¹⁰⁵Sn in the d5/2–g7/2–s1/2–d3/2–h11/2 shell model with a surface delta force

¹⁰⁵Sn is modelled as five neutrons outside an inert ¹⁰⁰Sn core, in the finite basis of the orbits 1d5/2, 0g7/2, 2s1/2, 1d3/2 and 0h11/2 at ε = 0, 0.2, 2.4, 2.6 and 3 MeV. They interact only through the surface delta force −4πA δ(Ω₁₂), with all radial integrals set to 1 and A = 0.15 MeV. Bound the ground-state energy E, the lowest of 14,677 levels.

Bounds are rounded outwards (lower ones down, upper ones up). Gaps come from the printed numbers, and each set of other percentages is rounded to sum to 100%, counting any unlisted rest.

Some diagonal elements of the interaction V, in MeV:
d5/2–d5/2, J = 0, 2, 4: −0.45, −0.10, −0.04
d5/2–g7/2, J = 1…6: 0, −0.03, 0, −0.08, 0, −0.21
d5/2–s1/2, J = 2, 3: −0.18, 0
g7/2–g7/2, J = 0, 2, 4, 6: −0.60, −0.14, −0.07, −0.03
g7/2–s1/2, J = 3, 4: 0, −0.13
s1/2–s1/2, J = 0: −0.15
Between J = 0 pairs in d5/2, g7/2, s1/2, d3/2, h11/2, V ≈ [−0.45, −0.52, −0.26, −0.37, −0.64; −0.52, −0.60, −0.30, −0.42, −0.73; −0.26, −0.30, −0.15, −0.21, −0.37; −0.37, −0.42, −0.21, −0.30, −0.52; −0.64, −0.73, −0.37, −0.52, −0.90].

Average over all determinants of (d5/2)⁵. Pair counts times means of the unrounded V are 10·(−0.090) for d5/2–d5/2. With Σε = 0, this centroid, which E can't exceed, is about −0.90.

H is the sum over 10 pairs of V + (ε₁ + ε₂)/4, whose lowest eigenvalues are at least −1.767 (J = 0⁺), −0.657 (J = 2⁺), −0.312 (J = 4⁺) and −0.200 (J = 6⁺). So E ≥ 10·(−1.767) ≥ −17.67. By Sasaki's bound one pair state holds at most (5 − 1)/2 = 2 pairs, so filling the multiplets gives E ≥ 2·(−1.767) + 8·(−0.657) ≥ −8.79.

Minimizing ⟨H⟩ over two-body density matrices that obey necessary conditions gives a lower bound. Coupled to good angular momentum, the matrix has 160 entries. D, Q and G require ⟨O†O⟩ ≥ 0 for O = aa, a†a† and a†a, and T1 and T2 require ⟨O†O + OO†⟩ ≥ 0 for a†a†a† and a†a†a, in blocks labelled by the rank and parity of O. Where a row's optimum clearly violates a block not yet imposed, one is named.
conditions | blocks, largest size | E ≥ | gap | violated eigenvalue | time
D | 17, 9 | −17.67 | 1358% | G(1⁺): −0.80 | 50 ms
DQ | 34, 9 | −17.67 | 1358% | G(1⁺): −0.80 | 0.1 s
DG | 37, 14 | −2.73 | 59% | T2(7/2⁺): −0.029 | 0.2 s
DQG | 54, 14 | −2.73 | 59% | T2(7/2⁺): −0.029 | 0.3 s
+T1 | 81, 37 | −2.73 | 59% | T2(7/2⁺): −0.029 | 2 s
+T2 | 112, 118 | −2.70 | 57% | – | 18 s
From above, Hartree–Fock (0.6 s) gives −0.92 and diagonalization in the better parity sector (7,451 states, 0.3 s) gives −2.05. So −2.70 ≤ E ≤ −2.05 MeV, with the lower bound from the +T2 row, whose own certificate isn't printed. Gaps to that upper bound are shares of 1.15 MeV, the trial state's gain below the centroid.

In the trial state, the DQG certificate's squares make up its gap of 0.68 MeV (G 96%, D 4%). Of its 20 G blocks, these matter most. Listed, from unrounded values, are the lowest eigenvalue at the DQ optimum, the MeV lost if the block is dropped, its squares' value in the trial state, and the main transitions in its leading square.
block | eigenvalue | loss | value | transitions
(1⁺) | −0.80 | 1.0 | 0.23 | 95% h11/2→h11/2
(3⁺) | −0.80 | 0.32 | 0.17 | 78% h11/2→h11/2, 7% d5/2→d5/2
(5⁺) | −0.80 | 0.085 | 0.09 | 91% h11/2→h11/2, 4% d5/2→d5/2
(3⁻) | −0.41 | 0.018 | 0.02 | 72% h11/2→d5/2, 25% h11/2→g7/2
(2⁺) | −0.76 | 0.0088 | 0.06 | 27% d3/2→g7/2, 18% d3/2→d5/2, 16% g7/2→d5/2
(2⁻) | −0.39 | 0.0088 | 0.002 | 96% h11/2→g7/2, 4% g7/2→h11/2
(4⁺) | −0.76 | 0.0051 | 0.05 | 41% d3/2→d5/2, 23% g7/2→d5/2, 20% s1/2→g7/2

The orbits' occupations (uncertified), and the number of pairs in the fullest J = 0 state, with I the total spin:
optimum | d5/2 | g7/2 | s1/2 | d3/2 | h11/2 | pairs | ⟨I²⟩
DQ | 1.60 | 1.91 | 0.19 | 0.35 | 0.94 | 10.00 | −237.6
DQG | 2.68 | 2.10 | 0.03 | 0.06 | 0.13 | 1.96 | 0.0
+T1 | 2.68 | 2.10 | 0.03 | 0.06 | 0.13 | 1.96 | 0.0
+T2 | 2.63 | 2.16 | 0.03 | 0.06 | 0.13 | 1.97 | 0.1
Hartree–Fock | 4.69 | 0.31 | 0.001 | 0.002 | 0 | 0.57 | 19.0
diagonalization | 2.86 | 1.98 | 0.02 | 0.04 | 0.09 | 1.41 | 8.8
The +T2 optimum is still no state, as an odd number of nucleons has ⟨I²⟩ ≥ 3/4.

Neighbouring nuclei, with the same H, have these two lower bounds and upper bound:
nucleus | DQG | +T2 | E ≤
¹⁰³Sn | −1.66 | −1.66 | −1.06
¹⁰⁴Sn | −2.20 | −2.19 | −2.17
¹⁰⁵Sn | −2.73 | −2.70 | −2.05
¹⁰⁶Sn | −3.24 | −3.20 | −3.17
¹⁰⁷Sn | −3.75 | −3.68 | −2.98
Removing a neutron from ¹⁰⁵Sn changes E by −0.14 to 0.53 MeV. E(¹⁰⁴Sn) + E(¹⁰⁶Sn) − 2E(¹⁰⁵Sn) is between −1.29 and 0.06, which leaves its sign open.